Ground-state bootstrap of coupled anharmonic modes

On the whole of ℝ³, with ħ = 1, H = ½(p_x² + p_y² + p_z²) + V and
  V = 0.25x⁴ + y⁴ + 0.5z² + 0.25z⁴ − xyz + 2y²z + 0.1y²z².
Bound the ground energy E₀ on both sides.

Bounds, including derived ones, are rounded outwards (lower ones down, upper ones up). Widths, growth factors and percentages come from the printed numbers, and keep two significant digits.

The ground state is invariant under (x, y) → (−x, −y). The partial derivatives of V are
  V_x = x³ − yz
  V_y = 4y³ + 0.2yz² − xz + 4yz
  V_z = 0.2y²z + z³ − xy + 2y² + z
Stationarity, ⟨[H, O]⟩ = 0, gives
  O = xp_x: ⟨p_x²⟩ = ⟨x⁴⟩ − ⟨xyz⟩
  O = yp_y: ⟨p_y²⟩ = 4⟨y⁴⟩ + 0.2⟨y²z²⟩ − ⟨xyz⟩ + 4⟨y²z⟩
  O = zp_z: ⟨p_z²⟩ = 0.2⟨y²z²⟩ + ⟨z⁴⟩ − ⟨xyz⟩ + 2⟨y²z⟩ + ⟨z²⟩
  O = p_z: 0.2⟨y²z⟩ + ⟨z³⟩ − ⟨xy⟩ + 2⟨y²⟩ + ⟨z⟩ = 0
  O = xp_y − yp_x: −⟨x³y⟩ + 4⟨xy³⟩ + 0.2⟨xyz²⟩ − ⟨x²z⟩ + 4⟨xyz⟩ + ⟨y²z⟩ = 0
So E₀ = ⟨ε⟩, with ε = 0.75x⁴ + 3y⁴ + 0.3y²z² + 0.75z⁴ − 2.5xyz + 5y²z + z².

Every state has ⟨O†O⟩ ≥ 0, and the ground state also has ⟨O†[H, O]⟩ ≥ 0, as O cannot lower its energy. For O = ∂_x + W, with a polynomial W, these are ⟨P⟩ ≥ 0 and ⟨N⟩ ≥ 0, where
  P = xV_x + W² − W_x, N = ½V_xx − 2WV_x + 0.5|∇W|², and likewise in the other variables.

From below:
  O = ∂_x + 0.8x − 0.1xz − 0.5yz: P₁ = x⁴ + 0.01x²z² + 0.1xyz² + 0.25y²z² − 0.16x²z − 1.8xyz + 0.64x² + 0.1z − 0.8
  O = ∂_y + y − 0.5xz + 0.1yz: P₂ = 0.25x²z² − 0.1xyz² + 4y⁴ + 0.21y²z² − 2xyz + 4.2y²z + y² − 0.1z − 1
  O = ∂_z + 0.2 + 0.9z + 0.2x² + y² − 0.5z²: P₃ = 0.04x⁴ + 0.4x²y² − 0.2x²z² + y⁴ − 0.8y²z² + 1.25z⁴ + 0.36x²z − xyz + 3.8y²z − 0.9z³ + 0.08x² + 0.4y² + 1.61z² + 1.36z − 0.86
  ε − 0.5P₁ − 0.5P₂ − 0.5P₃ = 0.23x⁴ − 0.2x²y² − 0.03x²z² + 0.5y⁴ + 0.47y²z² + 0.125z⁴ − 0.1x²z − 0.1xyz + y²z + 0.45z³ − 0.36x² − 0.7y² + 0.195z² − 0.68z + 1.33
This equals 0.6 + Σ vᵀGv, where the positive pivots of G's Gaussian elimination show that it is a sum of squares:
  v = (z², y², x², z, 1), G = [0.125, 0.235, −0.043, 0.225, −0.2; 0.235, 0.5, −0.1, 0.5, −0.373; −0.043, −0.1, 0.23, −0.05, −0.18; 0.225, 0.5, −0.05, 0.595, −0.34; −0.2, −0.373, −0.18, −0.34, 0.73], pivots ≈ 0.13, 0.058, 0.21, 0.075, 0.033
  v = (xz, y), G = [0.056, −0.05; −0.05, 0.046], pivots ≈ 0.056, 0.0014
Hence E₀ ≥ 0.6.

From above:
  O = ∂_x + 2x + 0.1y: N₄ = −4x⁴ − 0.2x³y + 4xyz + 0.2y²z + 1.5x² + 2.005
  O = ∂_y + 0.1x + 3.4y: N₅ = −0.8xy³ − 0.04xyz² − 27.2y⁴ − 1.36y²z² + 0.2x²z + 6xyz − 27.2y²z + 6y² + 0.1z² + 2z + 5.785
  O = ∂_z + 2.5z: N₆ = −y²z² − 5z⁴ + 5xyz − 10y²z + 0.1y² − 3.5z² + 3.625
  −ε − 0.22N₄ − 0.12N₅ − 0.18N₆ + 0.16V_z = 0.13x⁴ + 0.044x³y + 0.096xy³ + 0.0048xyz² + 0.264y⁴ + 0.0432y²z² + 0.15z⁴ − 0.024x²z + 0.052y²z + 0.16z³ − 0.33x² − 0.16xy − 0.418y² − 0.382z² − 0.08z − 1.7878
This equals −2.7 + vᵀGv:
  v = (z², y², xy, x², z, 1), G = [0.15, 0.0216, 0.0024, 0, 0.08, −0.24; 0.0216, 0.264, 0.048, −0.013, 0.026, −0.209; 0.0024, 0.048, 0.026, 0.022, 0, −0.08; 0, −0.013, 0.022, 0.13, −0.012, −0.165; 0.08, 0.026, 0, −0.012, 0.098, −0.04; −0.24, −0.209, −0.08, −0.165, −0.04, 0.9122], pivots ≈ 0.15, 0.26, 0.017, 0.095, 0.053, 0.045
Hence E₀ ≤ 2.7.

Give weight 1 to x, y and z and weight 2 to each momentum. Both conditions, for all O up to a total weight, and stationarity, for products of two such O, form a semidefinite program in the moments. Its least and greatest ⟨H⟩ bound E₀, and its duals are checked exactly. The width between the bounds is relative to the zero-point energy, E₀ − min V ≈ 2.81.

constraints | free moments | lower | upper | width | seconds
⟨V⟩ with position moments only | 18 | −1.2797 | none | — | 0.03
weight 2, without ⟨O†[H, O]⟩ ≥ 0 | 16 | 0.76 | none | — | 0.04
weight 2 (13 operators) | 24 | 0.76 | 2.42 | 0.59 | 0.06
weight 3 (32 operators) | 68 | 1.513 | 1.77 | 0.091 | 0.4
weight 4 (71 operators) | 135 | 1.53307 | 1.5391 | 0.0021 | 5
weight 5 (140 operators) | 274 | 1.5333721 | 1.533410 | 1.3×10⁻⁵ | 55

Trial states give E₀ ≤ 1.628 (Hartree product) and E₀ ≤ 1.5333746 (24 oscillator states a variable). The bootstrap's upper bound passes the first at weight 4.

With constraints left out at weight 3, each bound's distance from the opposite end of the best interval, [1.5333721, 1.5333746], grows by the factor in brackets:

restriction | lower | upper
momenta appear in no product | 1.491 (×2.1) | 2.32 (×3.3)
no O above weight 2 mixes variables | 1.42 (×5.6) | 2.05 (×2.2)
⟨O†O⟩ only without momenta | −0.74 (×110) | 2.13 (×2.5)
⟨O†[H, O]⟩ ≥ 0 only to weight 2, stationarity kept | 0.76 (×38) | 2.42 (×3.7)
no O of weight 3 acts on z | 1.35 (×9.0) | 2.12 (×2.5)

The same constraints bound other means. The further columns are uncertified.

mean of | certified at weight 3 | a loose optimum at weight 2, without ⟨O†[H, O]⟩ ≥ 0 | Hartree product state
z | [−0.63, −0.34] | −1.10 | −0.32
x² | [0.46, 0.71] | 1.30 | 0.46
y² | [0.37, 0.68] | 1.34 | 0.34
z² | [0.50, 0.85] | 1.50 | 0.44
xy | [−0.36, −0.07] | −0.91 | 0 within 10⁻⁴
y²z² | [0.28, 0.81] | 2.01 | 0.15
x²z² | [0.27, 0.73] | 1.95 | 0.20
x⁴ | [0.64, 1.11] | 1.68 | 0.56
p_x² | [0.55, 0.69] | 0.46 | 0.56

The covariance of x and y is in [−0.36, −0.07], so they are anticorrelated. O = x − 0.64y − 0.28xz + 0.46yz − 0.09x³ has zero mean, ⟨O[H, O]⟩ ≤ 1.144 and ⟨O²⟩ ≥ 1.0277, so E₁ − E₀ ≤ 1.114 (diagonalization gives 0.767). A Gaussian with variances 0.44, 0.31 and 0.33, centred at (0, 0, −0.29), gives E₀ ≤ 1.665, above the best upper bound by 4.7% of the zero-point energy.